Entropy of a five-state model with exclusions up to second neighbours on the square lattice

Each site of the infinite square lattice is in one of the states a, b, c, d, e. Horizontal, vertical and diagonal neighbours may not form the pairs bd, be, cc, cd, ce or ee, in either order. All allowed configurations have weight 1. Bound κ = lim Z^(1/N), where Z sums these weights on a rectangle of N sites with free boundaries. The entropy per site is ln κ.

Bounds are rounded outwards (lower ones down, upper ones up), and the gaps between them come from the printed numbers.

Let λₙ and μₙ be the growth factors of Z per row on an open strip and on a cylinder, with rows of n sites. Building Z column by column instead uses a matrix S that is symmetric, because the weights are mirror symmetric. Rayleigh's principle for S, with half of a strip as trial vector, gives κ^(n−m) ≥ λₙ/λₘ for odd m < n, and tr Sⁿ gives κⁿ ≤ μₙ for even n (Calkin–Wilf).

Each growth factor is the top eigenvalue of a transfer matrix T. Rows equivalent under spatial symmetry or exchanging b with d and c with e form one class, as do those joined by a slash, which continue alike. Entry (i, j) sums the weights of all rows of class j that can follow one of class i. Rows that are forbidden, or that nothing can follow, are left out.

Strip of 1, on a, b, c: T = [1 2 2; 1 1 1; 1 1 0] has the characteristic factor x² − 3x − 1, so λ₁ = (3 + √13)/2 ≈ 3.3028.
Strip of 2, on aa, ab/bb, ac/bc: T = [1 6 8; 1 3 4; 1 3 0] has the characteristic factor x³ − 4x² − 23x − 12, so λ₂ ≈ 7.3509. Closing it changes nothing, so μ₂ = λ₂.
Strip of 3, on aaa, aab, aac, aba/abb/bab/bbb, abc/bac/bbc, aca/acb/bcb/cac/cbc, bad, bae, cae: T = [1 4 4 10 12 12 2 4 2; 1 3 3 5 6 6 1 2 1; 1 3 2 5 3 0 1 1 0; 1 2 2 5 6 6 0 0 0; 1 2 1 5 3 0 0 0 0; 1 2 0 5 0 0 0 0 0; 1 2 2 0 0 0 1 2 1; 1 2 1 0 0 0 1 1 0; 1 2 0 0 0 0 1 0 0] maps (55, 32, 22, 27, 18, 14, 11, 9, 7) to (997, 580, 404, 490, 330, 254, 199, 161, 130), so 161/9 ≤ λ₃ ≤ 130/7. Numerically, λ₃ ≈ 18.188.
Cylinder of 3, on aaa, aab/abb/bbb, aac/abc/bbc: T = [1 14 24; 1 7 12; 1 7 0] has the characteristic factor x³ − 8x² − 115x − 84, so μ₃ ≈ 15.677.
Strip of 4, on aaaa, aaab, aaac, aaba/aabb, aabc, aaca/aacb, abab/abba/abbb/baab/babb/bbbb, abac/abbc/baac/babc/bbac/bbbc, abad/badd, abae/bbae, abca/abcb/acab/acbb/bacb/bbcb, acac/acbc/bcac/bcbc/caac/cabc/cbbc, acad/bade/baed, acae/bcae/cade, baad, baae, caae: T = [1 4 4 8 4 8 18 24 8 8 24 24 12 12 2 4 2; 1 3 3 6 3 6 9 12 4 4 12 12 6 6 1 2 1; 1 3 2 6 2 4 9 6 4 2 6 0 3 0 1 1 0; 1 3 3 4 2 4 9 12 2 2 12 12 3 3 1 2 1; 1 3 2 4 1 2 9 6 2 2 6 0 0 0 1 1 0; 1 3 2 4 1 0 9 6 2 2 0 0 0 0 1 1 0; 1 2 2 4 2 4 9 12 0 0 12 12 0 0 0 0 0; 1 2 1 4 1 2 9 6 0 0 6 0 0 0 0 0 0; 1 2 2 2 1 2 0 0 2 2 0 0 3 3 1 2 1; 1 2 1 2 1 2 0 0 2 0 0 0 3 0 1 1 0; 1 2 1 4 1 0 9 6 0 0 0 0 0 0 0 0 0; 1 2 0 4 0 0 9 0 0 0 0 0 0 0 0 0 0; 1 2 1 2 0 0 0 0 2 2 0 0 0 0 1 1 0; 1 2 0 2 0 0 0 0 2 0 0 0 0 0 1 0 0; 1 2 2 4 2 4 0 0 4 4 0 0 6 6 1 2 1; 1 2 1 4 1 2 0 0 4 2 0 0 3 0 1 1 0; 1 2 0 4 0 0 0 0 4 0 0 0 0 0 1 0 0] maps (57, 33, 22, 29, 19, 16, 25, 17, 9, 7, 14, 11, 6, 5, 13, 9, 7) to (2507, 1446, 977, 1272, 832, 716, 1114, 723, 379, 312, 607, 464, 257, 212, 553, 402, 288), so 288/7 ≤ λ₄ ≤ 716/16. Numerically, λ₄ ≈ 43.712.
Cylinder of 4, on aaaa, aaab, aaac, aabb/abab/abbb/bbbb, aabc/abac/abbc/abcb/bbbc, abad, abae, acac/acbc/bcbc, acae: T = [1 8 8 22 56 4 8 16 4; 1 5 5 11 28 1 2 8 1; 1 5 2 11 7 1 1 0 0; 1 4 4 11 28 0 0 8 0; 1 4 1 11 7 0 0 0 0; 1 2 2 0 0 1 2 0 1; 1 2 1 0 0 1 1 0 0; 1 4 0 11 0 0 0 0 0; 1 2 0 0 0 1 0 0 0] maps (201, 106, 61, 100, 56, 15, 13, 44, 11) to (7785, 4108, 2373, 3889, 2178, 587, 502, 1725, 428), so 502/13 ≤ μ₄ ≤ 1725/44. Numerically, μ₄ ≈ 38.876.

Each eigenvalue lies between a Rayleigh quotient and the largest ratio (Tv)ᵢ/vᵢ of a positive vector (Collatz–Wielandt), and what follows uses those enclosures unrounded, or the exact values. The table takes the best m, and gives the least gap so far in ln κ over the entropy, Δ ≈ 0.90 per site. The times at n = 3 and 5 include finding μₙ.
n | m | κ ≥ | κ ≤ | gap/Δ | time
2 | 1 | 2.2256 | 2.7113 | 22% | <0.01 s
3 | 1 | 2.3466 | – | 16% | 0.01 s
4 | 3 | 2.4033 | 2.4971 | 4.3% | 0.01 s
5 | 3 | 2.4240 | – | 3.3% | 0.04 s
6 | 5 | 2.4387 | 2.4737 | 1.6% | 0.4 s
7 | 5 | 2.4439 | – | 1.3% | 0.4 s
8 | 7 | 2.4508 | 2.4684 | 0.80% | 12 s

Parity matters here: λ₃/λ₂ = 2.4742 exceeds κ. The trial vector may also weight the states a, b, c, d, e along each side of the strip: (2, 2, 1, 0, 0) lifts √(λ₃/λ₁) from 2.3466 to 2.4614, and (2, 2, 1, 0, 0) lifts √(λ₅/λ₃) from 2.4240 to 2.4649.

Altogether 2.4649 ≤ κ ≤ 2.4684, so 0.9021 ≤ ln κ ≤ 0.9036. With activities exp(∓0.2) for state a, μ₈ gives κ ≤ 2.2658 and κ ≤ 2.7191. By convexity, with κ ≥ 2.4649, its share ρ of the sites obeys 0.421 ≤ ρ ≤ 0.491.